Bounds on the magnetization curve of the spin-3/2 Heisenberg antiferromagnet on a modulated simple cubic lattice, J = (1, 2/3)

Spins 3/2 sit on an infinite simple cubic lattice with a periodic pattern of couplings. Its 3D cell has eight sites (A1 to A8), and A5(0,0,−1) is A5 shifted by (0,0,−1) cells. Each cell's 24 bonds form two symmetry classes:
class 1, J₁ = 1: A1–A2, A1–A3, A1–A5(0,0,−1), A2–A4(0,0,−1), A2–A8, A3–A7(0,0,−1), A3–A8, A4–A5, A4–A6, A5–A7, A6–A7, A6–A8(0,0,1) (making 8-site groups)
class 2, J₂ = 2/3: A1–A2(−1,0,0), A1–A3(0,1,0), A1–A5, A2–A4, A2–A8(0,1,0), A3–A7, A3–A8(−1,0,0), A4–A5(1,0,0), A4–A6(0,1,0), A5–A7(0,1,0), A6–A7(1,0,0), A6–A8 (making 8-site groups)
H = Σ J Sᵢ·Sⱼ − h Σ Sᶻᵢ counts each bond once, with ħ = 1. Bound the ground-state energy per site e at every h ≥ 0, and the field h* at which all spins become polarized.

Decimal bounds and ranges are rounded outwards (lower ends down, upper ends up). Gaps come from the rounded bounds.

Let c₁, c₂ be the mean of ⟨S·S⟩ over each class, and m that of ⟨Sᶻ⟩. Then e = (3/2)c₁ + c₂ − hm. A piece with total spin T has Tᶻ ≤ T, so any rising line under its levels, plotted against T, is an operator inequality in Tᶻ. Averaged over the piece's symmetry copies, it holds for these means in any state. S₁, S₂, … are a piece's spins as listed, and a sum of spins shares its letter with its quantum number.

The bond A1–A2 has levels −15/4, −11/4, −3/4, 9/4 at T = 0, 1, 2, 3, so c₁ ≥ max[−15/4, 2m − 15/4, 4m − 19/4, 6m − 27/4].
The bond A1–A2(−1,0,0) likewise gives c₂ ≥ max[−15/4, 2m − 15/4, 4m − 19/4, 6m − 27/4].
(a) On the square {A1, A4, A2, A5} (opposite corners first), K = S₁+S₂, L = S₃+S₄ and T = K+L give K·L = (1/2)T(T+1) − (1/2)L(L+1) − (1/2)K(K+1). Its lowest level for each T is −12, −11, −9, −6, −2, 3, 9 at T = 0, 1, 2, 3, 4, 5, 6, and Tᶻ averages to 4m. So
  2c₁ + 2c₂ ≥ max[−12, 4m − 12, 8m − 13, 12m − 15, 16m − 18, 20m − 22, 24m − 27].
(b) On the six-arm star {A1, A2, A3, A5, A2(−1,0,0), A3(0,1,0), A5(0,0,−1)}, K = S₂+…+S₇ and T = S₁+K give S₁·K = (1/2)T(T+1) − (1/2)K(K+1) − 15/8. Its lowest level for each T is −9/2, −6, −15/2, −9, −21/2, −12, −27/2, −15, −13/2, 3, 27/2 at T = 1/2, 3/2, 5/2, 7/2, 9/2, 11/2, 13/2, 15/2, 17/2, 19/2, 21/2, and Tᶻ averages to 7m. So
  3c₁ + 3c₂ ≥ max[−15, (119/2)m − 315/4, (133/2)m − 349/4, (147/2)m − 387/4].
(c) The square {A1, A8, A2, A3} (opposite corners first) has the levels of (a), and Tᶻ averages to 4m. So
  4c₁ ≥ max[−12, 4m − 12, 8m − 13, 12m − 15, 16m − 18, 20m − 22, 24m − 27].

Minimizing e under these, with c₁ ≤ 9/4, c₂ ≤ 9/4 and |m| ≤ 3/2, gives a broken line:
h | optimal c₁, c₂ | optimal m | e ≥
0 to 1/2 | −3, −2 | 0 | −13/2
1/2 to 1 | −11/4, −9/4 | 1/4 | −51/8 − (1/4)h
1 to 5 | −5/2, −5/2 | 3/8 | −25/4 − (3/8)h
5 to 15/2 | −9/4, −9/4 | 1/2 | −45/8 − (1/2)h
15/2 to 10 | −3/2, −3/2 | 3/4 | −15/4 − (3/4)h
10 to 25/2 | −1/2, −1/2 | 1 | −5/4 − h
25/2 to 15 | 3/4, 3/4 | 5/4 | 15/8 − (5/4)h
above 15 | 9/4, 9/4 | 3/2 | 45/8 − (3/2)h
As e is concave in h, and its slope is at least −3/2, only the corners need proof, each by a positive combination of the inequalities. For example:
  h = 0: e = (c₁ + c₂) + (1/2)c₁ ≥ −5 − 3/2 = −13/2
  h = 15/2: e = (c₁ + c₂ − 6m) + (1/2)(c₁ − 3m) ≥ −15/2 − 15/8 = −75/8
  h = 15: e = (3/2)(c₁ − 6m) + (c₂ − 6m) ≥ −81/8 − 27/4 = −135/8

Trial states give upper bounds. In the cone state the spins have azimuth 0° at A1, 180° at A2, 180° at A3, 0° at A4, 180° at A5, 180° at A6, 0° at A7, 0° at A8 in every cell, and one polar angle θ. So e ≤ −(45/8) sin²θ + (45/8) cos²θ − (3/2)h cos θ, which is least at cos θ = (1/15)h, up to 1.
State 1 has A1, A4, A7 and A8 down and the rest up: c₁ = −9/4, c₂ = −9/4 and m = 0, so e ≤ −45/8.
State 2 has all spins up: c₁ = 9/4, c₂ = 9/4 and m = 3/2, so e ≤ 45/8 − (3/2)h.

The pieces are added one at a time below. Gaps are relative to 5.625, the size of the trial energy at h = 0. The last column is what the inequalities allow once e is at most the trial energy, before that is rounded.
h | e ≥ from bonds | with (a) | with (b) | with (c) | e ≤ | gap | m over its saturated value
0 | −9.375 | −7.875 | −6.875 | −6.500 | −5.625 (state 1) | 16% | ≤ 0.34
2.5 | −9.375 | −7.875 | −7.438 | −7.188 | −5.937 (cone) | 22% | ≤ 0.46
5 | −9.375 | −8.375 | −8.375 | −8.125 | −6.875 (cone) | 22% | 0.05 to 0.59
7.5 | −10.625 | −9.625 | −9.625 | −9.375 | −8.437 (cone) | 17% | 0.18 to 0.71
10 | −11.875 | −11.375 | −11.375 | −11.250 | −10.625 (cone) | 11% | 0.33 to 0.84
12.5 | −14.375 | −13.875 | −13.875 | −13.750 | −13.437 (cone) | 5.6% | 0.58 to 0.92

Above h = 15 the lower bound equals the polarized state's energy, so h* ≤ 15. The cone is lower than that state up to h = 15. So h* = 15 exactly.